The saturation field of the spin-1 XXZ comb with single-ion anisotropy and biquadratic exchange

Each cell n ∈ ℤ has spins aₙ and bₙ of length 1 (ħ = 1), and

H = H₀ − h Sᶻ_total, with H₀ = Σₙ [aˣₙaˣₙ₊₁ + aʸₙaʸₙ₊₁ + 3 aᶻₙaᶻₙ₊₁ − 0.25 (aˣₙbˣₙ + aʸₙbʸₙ) − 0.75 aᶻₙbᶻₙ + 0.5 [(aᶻₙ)² + (bᶻₙ)²] − (aₙ·aₙ₊₁)²].

Bracket h_sat, the least h at which the polarized state is a ground state.

Bounds and percentage ranges are rounded outwards (lower ends down, upper ends up), but values after ≈ are rounded to the nearest. Excesses come from the printed numbers.

The polarized state has ⟨H₀⟩ = 3 × 1 − 0.75 × 1 + 2 × 0.5 × 1 − 1 = 2.25 per cell. A magnon (one spin lowered by a step) of momentum k costs an eigenvalue of h + T, where the Hermitian matrix T has

T_aa = −5.75 + 2 cos k, T_bb = 0.25, T_ab = −0.25.

With u = cos k, det(h + T) = h² + 2uh − 5.5h + 0.5u − 1.5. This is h² − 3.5h − 1 at k = 0 and h² − 7.5h − 2 at k = π. Over all k, the largest root in h occurs at k = π. Below it a magnon lowers the energy, so h_sat ≥ h₁ = (15 + √257)/4 ≈ 7.75780.

N magnons that change H₀ by E prove h_sat ≥ −E/N. A site named twice is lowered twice. On Bloch sums of the magnon pairs a₁a₁, a₁a₂, a₁a₃ and a₁a₄ with momentum 0, H₀ changes by [[−14.5, 4, 0, 0], [4, −9.5, 2, 0], [0, 2, −11.5, 2], [0, 0, 2, −11.5]], with lowest level at most −16.9316, so h_sat ≥ 8.4658, above h₁. Each row below limits the span from the first magnon to the last, in sites ordered a₁, b₁, a₂, …, which cramps the larger N.

N | greatest span | states | momentum | mean span | h_sat ≥ | above h₁?
2 | 48 | 98 | 0 | 0.8 | 8.4736 | yes
3 | 24 | 648 | π | 12.4 | 8.2016 | yes
4 | 12 | 860 | 0 | 8.3 | 8.2589 | yes
5 | 8 | 756 | π | 7.8 | 6.8884 | no
6 | 6 | 432 | 0 | 5.2 | 5.0810 | no

The two magnons favour a₁a₁ (68%), a₁a₂ (25%) and a₁a₃ (4.9%), with the rest spread over other configurations.

From above, H is the sum of the translates of

K = aˣ₁aˣ₂ + aʸ₁aʸ₂ + 3 aᶻ₁aᶻ₂ − (1/4) (aˣ₁bˣ₁ + aʸ₁bʸ₁) − (3/4) aᶻ₁bᶻ₁ + (1/4) [(aᶻ₁)² + (aᶻ₂)²] + (1/2) (bᶻ₁)² − (a₁·a₂)² − h[(1/2) (aᶻ₁ + aᶻ₂) + bᶻ₁],

whose polarized state lies below all its states with 1, 2, 3 and 4 magnons beyond h ≈ 7.891, 8.946, 4.670 and 2.984 respectively (no larger number needs more than the highest of these), so h_sat ≤ 8.946. Longer runs of sites, and added terms that cancel between translates, give these upper bounds:

best cluster tried of each length | equal shares | best terms added | excess over 8.4736 | time
a₁b₁a₂ | 8.946 | 8.831 | 4.2% | 0.07 s
a₁…b₂ | 8.830 | 8.830 | 4.2% | 0.1 s
a₁…a₃ | 10.673 | 8.641 | 2.0% | 0.2 s
b₁…a₄ | 10.675 | 8.641 | 2.0% | 1 s

So 8.4736 ≤ h_sat ≤ 8.641, which exceeds h₁ by 9.2 to 11.4%. The lower bound comes from the row with N = 2 and greatest span 48, and the upper from the row a₁…a₃, by separate certificates that are not printed.

With coupling g on (aₙ·aₙ₊₁)², and 2, 3 and 4 magnons kept within spans of only 32, 16 and 10 sites, which can understate or hide their binding:

g | h₁ | reached at | from 2 to 4 magnons | best upper bound on b₁…a₄
−0.25 | (15 + √257)/4 ≈ 7.7578 | k = π | not needed | 7.7579
−0.5 | (15 + √257)/4 ≈ 7.7578 | k = π | not needed | 7.7579
−1.5 | (15 + √257)/4 ≈ 7.7578 | k = π | 9.6746 (N = 2) | 9.8699
−2 | (15 + √257)/4 ≈ 7.7578 | k = π | 10.9042 (N = 2) | 11.1069
−3 | (15 + √257)/4 ≈ 7.7578 | k = π | 13.3853 (N = 2) | 13.5915